An electron and a repulsive charge in a hard sphere with a field gradient and a magnetic field

In atomic units and without spin, H = ½(p + A)² + 1/r + 10(2z² − x² − y²), with A = 4(−y, x, 0), in the continuum ball r < 1, with ψ = 0 at its wall. Enclose E, the lowest level with L_z = −1 and even parity in z. Levels are counted within that sector.

Bounds are rounded outwards (lower ones and floors down, upper ones up). Gaps come from the printed numbers.

Split off U = 10(2z² − x² − y²) + 8(x² + y²), which is at least −10 in the ball. The rest, including 4L_z, separates, and local energies bound its first levels:
level | orbital | at least | with U = −10
1 | 2p | 7.92 | −2.08
2 | 4f | 21.92 | 11.92
3 | 3p | 28.17 | 18.17
4 | 6h | 41.15 | 31.15

Try f = r(1 − r)Y(1, −1), where Y(ℓ, m) are normalized spherical harmonics with Condon–Shortley signs.
  (2z² − x² − y²)Y(1, −1) = r²[−(2/5)Y(1, −1) + (6√14/35)Y(3, −1)], and ⟨r²⟩ = 5/12.
  (x² + y²)Y(1, −1) = r²[(4/5)Y(1, −1) − (2√14/35)Y(3, −1)], and ⟨r²⟩ = 5/12.
With ⟨½p²⟩ = 21/2 and ⟨1/r⟩ = 7/4, E ≤ 10.5 + 1.75 − 4 − 5/3 + 8/3 ≤ 9.25, and the variance is 35.85. Temple's bound E ≥ ⟨H⟩ − variance/(ρ − ⟨H⟩) needs a floor ρ under level 2 but above ⟨H⟩, and 11.92 is one.

To raise it, replace U by sU − 10(1 − s), so that every level rises with s. A floor ρ for one level then stays valid at larger s. There, each negative root of (H − ρ)v = μ(H − ρ)²v in a basis gives a floor ρ + 1/μ for one of the levels below (Lehmann). With 56 polynomials, and each s chosen beforehand from their Ritz values:
s | floor used | new floors, from level 1 | seconds, given the matrices
1 | 31.15 for level 4 | 8.61, 25.33, 29.36 | 0.002
With ρ = 25.33 as the floor for level 2, the single function f gives about 9.250 − 35.85/16.08, so E ≥ 7.0. Two orthogonal functions, each normalized, do better:
function | row of H | row of H² | coefficient
r(1 − r)Y(1, −1) | 9.250, 2.595 | 121.415, 210.392 | 5
r(1 − r)(r − 5/8)Y(1, −1) | 2.595, 31.899 | 210.392, 1556.692 | −1
That mixture has ⟨H⟩ ≈ 237.199/26 ≈ 9.123, ⟨H²⟩ ≈ 2488.147/26 ≈ 95.698 and variance 12.5, so 8.35 ≤ E ≤ 9.13.

Lehmann's lower bound is Temple's for the best mixture. Here it and Ritz's upper bound use polynomials in r, x, y and z that vanish at the wall, and Δ ≈ 16.7 is the distance to level 2.
degree | functions | Lehmann from 11.92 | Lehmann from 25.33 | Ritz | gap/Δ | seconds, given the matrices
2 | 1 | −5 | 7.0 | 9.3 | 0.14 | 0.002
3 | 2 | 5.4 | 8.37 | 8.96 | 0.035 | 0.002
4 | 4 | 7.86 | 8.582 | 8.661 | 0.0047 | 0.002
5 | 6 | 8.567 | 8.6147 | 8.6204 | 3.4e-4 | 0.003
6 | 9 | 8.592 | 8.6164 | 8.6179 | 9.0e-5 | 0.003
8 | 16 | 8.61680 | 8.617037 | 8.617050 | 7.8e-7 | 0.003

The best function has ⟨2z² − x² − y²⟩ ≈ −0.209 (f has −0.167) and ⟨x² + y²⟩ ≈ 0.324 (f has 0.333), and its largest weights are 0.9870 on Y(1, −1), 0.0129 on Y(3, −1), 7.0e-5 on Y(5, −1) and 1.8e-7 on Y(7, −1) (uncertified).

Scaling the applied fields:
factor | steps in s | level 2's floor before | after | lower | upper
0.1 | 0 | 24.52 | 24.52 | 11.3921 | 11.3922
0.3 | 1 | 21.72 | 25.44 | 10.4481 | 10.4482
0.7 | 1 | 16.12 | 25.19 | 9.1096 | 9.1097
1 | 1 | 11.92 | 25.33 | 8.6170 | 8.6171
1.3 | 2 | 7.72 | 25.76 | 8.5627 | 8.5628